Hydrogen in a lens-shaped cavity and an electric field

Hard paraboloids keep an electron to r + z < 6 and r − z < 8, with H = −½∇² − 1/r − 0.2z, in atomic units. Enclose E, the lowest level with L_z = 0, in the 3D continuum.

Bounds are rounded outwards (lower ones down, upper ones up), as are the least and greatest ratios before they are added. Gaps come from the printed numbers.

The cavity runs from z = −4 to 3, so the free atom gives E ≥ −0.5 − 0.6.

With ξ = r + z, η = r − z and ψ = f(ξ)g(η), r(H − ε)ψ/ψ = α(ξ) + β(η) − 1, where
  αf = −ξf″ − f′ + (−0.05ξ² − ½εξ)f,
  βg = −ηg″ − g′ + (0.05η² − ½εη)g.
For positive f and g that vanish at the wall, min α + min β ≥ 1 proves E ≥ ε, and max α + max β ≤ 1 proves E ≤ ε, since (H − ε)ψ/ψ then has one sign (Barta). Put ξ = 6t in f and η = 8t in g, with derivatives in t from now on. When a quotient's numerator and denominator are expanded in t^j(1 − t)^(n − j), it is a weighted mean of the ratios of their coefficients.

At ε = −0.7:
  3αf = −0.5t f″ − 0.5f′ + (6.3t − 5.4t²)f, and a finite α needs f″(1) = −f′(1),
  f = (1 − t)(5 − 8t + 8t² − 3t³) = 5 − 13t + 16t² − 11t³ + 3t⁴,
  α = (6.5 + 6t − 53.4t² + 93.6t³ − 62.1t⁴ + 16.2t⁵)/[3(5 − 8t + 8t² − 3t³)],
  with ratios 6.5/15 ≈ 0.4333, 38.5/51 ≈ 0.7549, 35.6/78 ≈ 0.4564, 34.4/69 ≈ 0.4986, 21.4/33 ≈ 0.6485, 6.8/6 ≈ 1.1333.
  βg = −0.125t g″ − 0.125g′ + (2.8t + 3.2t²)g, and a finite β needs g″(1) = −g′(1),
  g = (1 − t)(65 − 236t + 371t² − 311t³ + 142t⁴ − 32t⁵ + 3t⁶) = 65 − 301t + 607t² − 682t³ + 453t⁴ − 174t⁵ + 35t⁶ − 3t⁷,
  β = (37.625 − 83.875t + 48.575t² − 121.025t³ + 455.525t⁴ − 615.975t⁵ + 364.8t⁶ − 94t⁷ + 9.6t⁸)/(65 − 236t + 371t² − 311t³ + 142t⁴ − 32t⁵ + 3t⁶),
  with ratios 37.625/65 ≈ 0.5788, 217.125/284 ≈ 0.7645, 514.95/539 ≈ 0.9554, 516.05/599 ≈ 0.8615, 277.15/442 ≈ 0.6270, 138.75/226 ≈ 0.6139, 60.525/78 ≈ 0.7760, 9.975/17 ≈ 0.5868, 1.25/2 ≈ 0.6250.
Since 0.433 + 0.578 > 1, E ≥ −0.7.

At ε = −0.3:
  6αf = −t f″ − f′ + (5.4t − 10.8t²)f,
  f = (1 − t)(3 − 2t + 2t² − t³) = 3 − 5t + 4t² − 3t³ + t⁴,
  α = (5 + 5.2t − 27.2t² + 32.4t³ − 27t⁴ + 10.8t⁵)/[6(3 − 2t + 2t² − t³)],
  with ratios 5/18 ≈ 0.278, 30.2/78 ≈ 0.387, 43.6/144 ≈ 0.303, 32/138 ≈ 0.232, 2/66 ≈ 0.030, −0.8/12 ≈ −0.067.
  βg = −0.125t g″ − 0.125g′ + (1.2t + 3.2t²)g,
  g = (1 − t)(32 − 96t + 124t² − 81t³ + 25t⁴ − 2t⁵) = 32 − 128t + 220t² − 205t³ + 106t⁴ − 27t⁵ + 2t⁶,
  β = (16 − 55.6t + 123.825t² − 233.775t³ + 308.6t⁴ − 229.2t⁵ + 77.6t⁶ − 6.4t⁷)/(32 − 96t + 124t² − 81t³ + 25t⁴ − 2t⁵),
  with ratios 16/32 ≈ 0.500, 56.4/128 ≈ 0.441, 126.225/220 ≈ 0.574, 111.35/219 ≈ 0.508, 59.75/141 ≈ 0.424, 34.2/59 ≈ 0.580, 7.425/15 ≈ 0.495, 1.05/2 ≈ 0.525.
Since 0.39 + 0.58 < 1, E ≤ −0.3.

Polynomials fitted to flatten α and β do better, and are checked exactly. Numerical solutions guide the fits and each ε. The ranges are taken at ε ≈ E, and gaps are relative to the free level's binding 1/2. Degrees 2, 3 and 4 gave no enclosure.
degree | range of α | range of β | lower | upper | relative gap | seconds
6 | 0.0079 | 0.028 | −0.531 | −0.488 | 0.086 | 0.2
8 | 1.9e-4 | 0.0019 | −0.5083 | −0.5060 | 0.0046 | 0.2
11 | 5.3e-7 | 3.2e-6 | −0.5073239 | −0.5073198 | 8.2e-6 | 0.2
15 | 8.3e-11 | 3.4e-9 | −0.5073216951 | −0.5073216913 | 7.6e-9 | 0.3
α and β approach the separation constants 0.4219 and 0.5781 (uncertified).

Varying the coefficient of z:
coefficient of z | lower | upper
0.2 | −0.55676 | −0.55675
0 | −0.48462 | −0.48461
−0.2 | −0.50733 | −0.50732
−0.4 | −0.60206 | −0.60205
E is concave in that coefficient, so at −0.2 the chords give 0.11 ≤ ⟨z⟩ ≤ 0.48.